A two-dimensional donor in a disc with a magnetic field: Temple and Lehmann bounds

In effective atomic units, H = ½(−i∇ + A)² − 2/r acts in the 2D continuum region r < 2, with ψ = 0 at r = 2. The vector potential A_φ = 0.25r describes a uniform field B = 0.5. States go as e^(imφ). Enclose E, the lowest level with m = 1. Levels are counted within that sector.

Bounds, including intermediate ones, are rounded outwards (lower ones down, upper ones up). Gaps and percentages come from the printed numbers.

If E < ρ ≤ E₂, the second level, then (H − E)(H − ρ) ≥ 0. That gives Temple's E ≥ ⟨H⟩ − variance/(ρ − ⟨H⟩) whenever ⟨H⟩ < ρ. Here ½(m/r + A_φ)² = 0.5/r² + 0.25 + 0.03125r². The terms 0.25 + 0.03125r² are at least 0.25. Removing the wall at r = 2 lowers every level, to the Coulomb level n = 1 + 3/2 = 5/2, so E₂ ≥ −2²/(2·2.5²) + 0.25 = −0.07000. A share 0.38 of the kinetic energy holds −2/r above its level n = 3/2, −(8/9)/0.38. The other 0.62 sees the empty cavity, whose second level exceeds 6.152, so E₂ ≥ 0.62·6.152 − (8/9)/0.38 + 0.25 ≥ 1.725. The tangent 2/r ≤ (3/8)/r² + 8/3 turns the empty cavity's Bessel order 1 into 1/2. That function's second positive zero exceeds 6.283, so E₂ ≥ 6.283²/8 − 8/3 + 0.25 ≥ 2.517. Rounding down, take ρ = 2.5.

Put r = 2x and write the radial function as r f(x). On 0 < x < 1,
  Hf = [−x f″ − 3f′ − (8 − 2x − x³)f]/(8x).
The measure is x³ dx, and f needs f(1) = 0. The first three basis functions are
  f₁ = 1 − x,  Hf₁ = −(5/8)/x + 5/4 − (1/4)x + (1/8)x² − (1/8)x³
  f₂ = x − x²,  Hf₂ = −(3/8)/x + (5/4)x − (1/4)x² + (1/8)x³ − (1/8)x⁴
  f₃ = x² − x³,  Hf₃ = −1 + (7/8)x + (5/4)x² − (1/4)x³ + (1/8)x⁴ − (1/8)x⁵
i, j | ⟨fᵢ, fⱼ⟩ | ⟨fᵢ, Hfⱼ⟩ | ⟨Hfᵢ, Hfⱼ⟩
1, 1 | 1/60 | 19/6720 | 4807/161280
1, 2 | 1/105 | 5/1008 | 17251/443520
2, 2 | 1/168 | 139/20160 | 15913/295680
1, 3 | 1/168 | 97/20160 | 12239/295680
2, 3 | 1/252 | 61/9240 | 351469/5765760
3, 3 | 1/360 | 487/73920 | 849143/11531520

Alone, f₁ has ⟨H⟩ = 19/112 ≈ 0.1696 and variance 1.7595. Subtracting 1.7595/2.3304 ≈ 0.7550 gives E ≥ −0.586.
The 2×2 secular equation 3456ε² − 15144ε − 2077 = 0 has roots −0.13310 and 4.5151 (rounded up), so E ≤ −0.13310. Lehmann's vector, which maximizes the Temple bound, is near
  f = 3f₁ − 2f₂ = 3 − 5x + 2x²,
  Hf = −(9/8)/x + 15/4 − (13/4)x + (7/8)x² − (5/8)x³ + (1/4)x⁴,
with ⟨H⟩ = −131/1200 ≈ −0.1092 and variance 0.2699. Subtracting 0.2699/2.609 ≈ 0.1034 gives E ≥ −0.213.
The 3×3 secular equation 92928ε³ − 1499520ε² + 4127164ε + 689855 = 0 has roots −0.15799, 3.7439 and 12.551 (rounded up), so E ≤ −0.15799. Lehmann's vector is near
  f = 5f₁ − 7f₂ + 3f₃ = 5 − 12x + 10x² − 3x³,
  Hf = −(1/2)/x + 13/4 − (59/8)x + (49/8)x² − (9/4)x³ + (5/4)x⁴ − (3/8)x⁵,
with ⟨H⟩ = −911/5808 ≈ −0.156853 and variance 0.023912. Subtracting 0.023912/2.6569 ≈ 0.009000 gives E ≥ −0.16586.

More polynomials close the gap, which is given relative to Δ = E₂ − E ≈ 3.88:
functions | Ritz upper | Temple with Ritz's vector | Lehmann lower | gap/Δ | seconds
1 | 0.17 | −0.59 | −0.59 | 0.20 | 0.001
2 | −0.133 | −0.282 | −0.212 | 0.020 | 0.002
3 | −0.1579 | −0.1689 | −0.1653 | 0.0019 | 0.005
4 | −0.15878 | −0.15912 | −0.15899 | 5.4e-5 | 0.005
6 | −0.158794512 | −0.158794626 | −0.158794572 | 1.5e-8 | 0.009

The lower bound that each floor gives, with three functions (the last is min Hψ/ψ for a polynomial with one node):
floor | ρ | Lehmann
free atom | −0.07 | −0.40095
shared kinetic energy | 1.725 | −0.16874
inverse-square tangent | 2.517 | −0.16523
local energy | 3.71 | −0.16048
At ρ = 2.5, raising the lower bound from −0.1653 to −0.158794572 closes 88% of the 3-function gap.

Local-energy bounds on the lowest level at five values of m:
m | lower | upper
1 | −0.1588 | −0.1587
0 | −7.9971 | −7.9970
−1 | −0.6588 | −0.6587
−2 | 1.0668 | 1.0669
−3 | 2.8043 | 2.8044
So E lies above the lowest levels of m = 0 and −1, and below every level of m = −2 and −3.